Partition function of an Ising ferromagnet on a random cubic graph

Spins σ = ±1 on sites a to p have H = −ΣJσσ′ over 24 bonds.
J = 1: be, cg, el, en, hm, hn, ho, ij
J = 2: ag, bm, bo, df, dl, dp, fk, fp, go, jn, kp
J = 3: ai, ak, ci, cm, jl
Bound ln Z at kT = 5.

Bounds are rounded outwards (lower ones down, upper ones up), and the gaps between them come from the printed numbers.

As a trial state, keep only the tree ag, ai, ak, bm, bo, ci, cm, dl, dp, el, fp, hm, jl, jn, kp. Correlations multiply along it, with t₁ = tanh(1/5) = 0.1974, t₂ = tanh(2/5) = 0.3799 and t₃ = tanh(3/5) = 0.5370, so the other bonds' J⟨σσ⟩ are: be via mciakpdl, t₁t₂⁴t₃⁴; cg via ia, t₂t₃²; df via p, 2t₂²; en via lj, t₁t₂t₃; fk via p, 2t₂²; go via aicmb, 2t₂³t₃³; hn via mciakpdlj, t₁t₂⁴t₃⁵; ho via mb, t₁t₂²; ij via akpdl, t₂³t₃³. Gibbs–Bogoliubov adds (4t₂² + t₁t₂² + t₁t₂t₃ + t₂t₃² + 3t₂³t₃³ + t₁t₂⁴t₃⁴ + t₁t₂⁴t₃⁵)/T to 16 ln 2 + 8 ln cosh(2/5) + 5 ln cosh(3/5) + 2 ln cosh(1/5), so ln Z ≥ 12.760. Retuning the tree's correlations gives 12.861, with fp moving most, to 0.71.

If a random tree contains each bond with probability ρ, then H is the mean of tree models with couplings J/ρ, and convexity bounds ln Z from above. With the two trees
ai, ak, bm, bo, cg, ci, cm, dl, dp, el, fp, ho, ij, jl, jn
ag, ai, ak, be, ci, cm, df, dl, en, fk, go, hm, hn, jl, kp
equally likely, ln Z ≤ 16 ln 2 + 5 ln cosh(4/5) + 5 ln cosh(3/5) + 5 ln cosh(2/5) ≤ 13.785. Weighting all spanning trees by Π|J| makes ρ = |J| times the effective resistance: it runs from about 0.39 on cg to about 0.85 on ak. The unrounded values give 13.771.

Any n sites can hold Σρ ≤ n − 1, and within that limit the best ρ evens out |J|/ρ. Taking the densest part each time, and then contracting it, gives the bonds among d, f, k, p, with Σ|J| = 10 for three tree bonds; then ag, ai, ak, bm, bo, cg, ci, cm, dl, go, ij, jl, with Σ|J| = 27 for nine tree bonds; then the rest, with Σ|J| = 8 for three tree bonds. So ln Z ≤ 16 ln 2 + 3 ln cosh(2/3) + 9 ln cosh(3/5) + 3 ln cosh(8/15) ≤ 13.652, whatever the signs.

Splitting Z by the relative signs of some spins merges them into one, which feels the sum of their fields. Each line bounds one branch's ln Z with its own best ρ, after any constant ΣJσσ′/T among the merged spins.
f = p: field 4d + 4k; 2/5 + 15 ln 2 + 2 ln cosh(4/5) + 9 ln cosh(3/5) + 3 ln cosh(8/15) ≤ 13.318
f = −p: field 0; −2/5 + 15 ln 2 + 8 ln cosh(3/5) + 4 ln cosh(9/20) + ln cosh(2/5) ≤ 11.829
f = p = a: field 4d + 2g + 3i + 7k; 2/5 + 14 ln 2 + ln cosh(7/5) + ln cosh(4/5) + 8 ln cosh(3/5) + 3 ln cosh(8/15) ≤ 12.930
f = p = −a: field 4d − 2g − 3i + k; 2/5 + 14 ln 2 + ln cosh(4/5) + 8 ln cosh(3/5) + 3 ln cosh(8/15) + ln cosh(1/5) ≤ 12.184
f = −p = a: field 2g + 3i + 3k; −2/5 + 14 ln 2 + 8 ln cosh(3/5) + 4 ln cosh(9/20) + ln cosh(2/5) ≤ 11.136
f = −p = −a: field −2g − 3i − 3k; −2/5 + 14 ln 2 + 8 ln cosh(3/5) + 4 ln cosh(9/20) + ln cosh(2/5) ≤ 11.136
The table sums Z over these branches and those of further splits, giving each its own retuned tree for the lower bound. The spins are picked greedily for the upper bound, in an untimed search. Gaps are relative to ln Z − 16 ln 2, which by enumeration is 2.045.
spins merged | ln Z ≥ | ln Z ≤ | gap | time
fp | 12.938 | 13.522 | 29% | 0.2 s
fpa | 12.936 | 13.522 | 29% | 0.3 s
fpac | 12.990 | 13.434 | 22% | 0.5 s
fpack | 12.990 | 13.434 | 22% | 1 s
fpackm | 12.997 | 13.434 | 21% | 2 s
fpackmo | 13.081 | 13.275 | 9.5% | 2 s
fpackmog | 13.082 | 13.275 | 9.4% | 5 s

Of two rings of 3 bonds, none is frustrated; of four rings of 4 bonds, none is frustrated. Enumeration gives the levels −45 (×2), −39 (×4), −37 (×2), −35 (×14), … and ln Z = 13.135. Bethe's choice ρ = 1 gives 12.957, which the bounds already show to be too low. At other temperatures, without branching, ln Z is bounded as follows.
T | tree ≥ | exact | reweighted ≤
20 | 11.19 | 11.21 | 11.26
10 | 11.50 | 11.59 | 11.76
5/2 | 19.06 | 19.30 | 20.02
5/4 | 36.71 | 36.72 | 36.83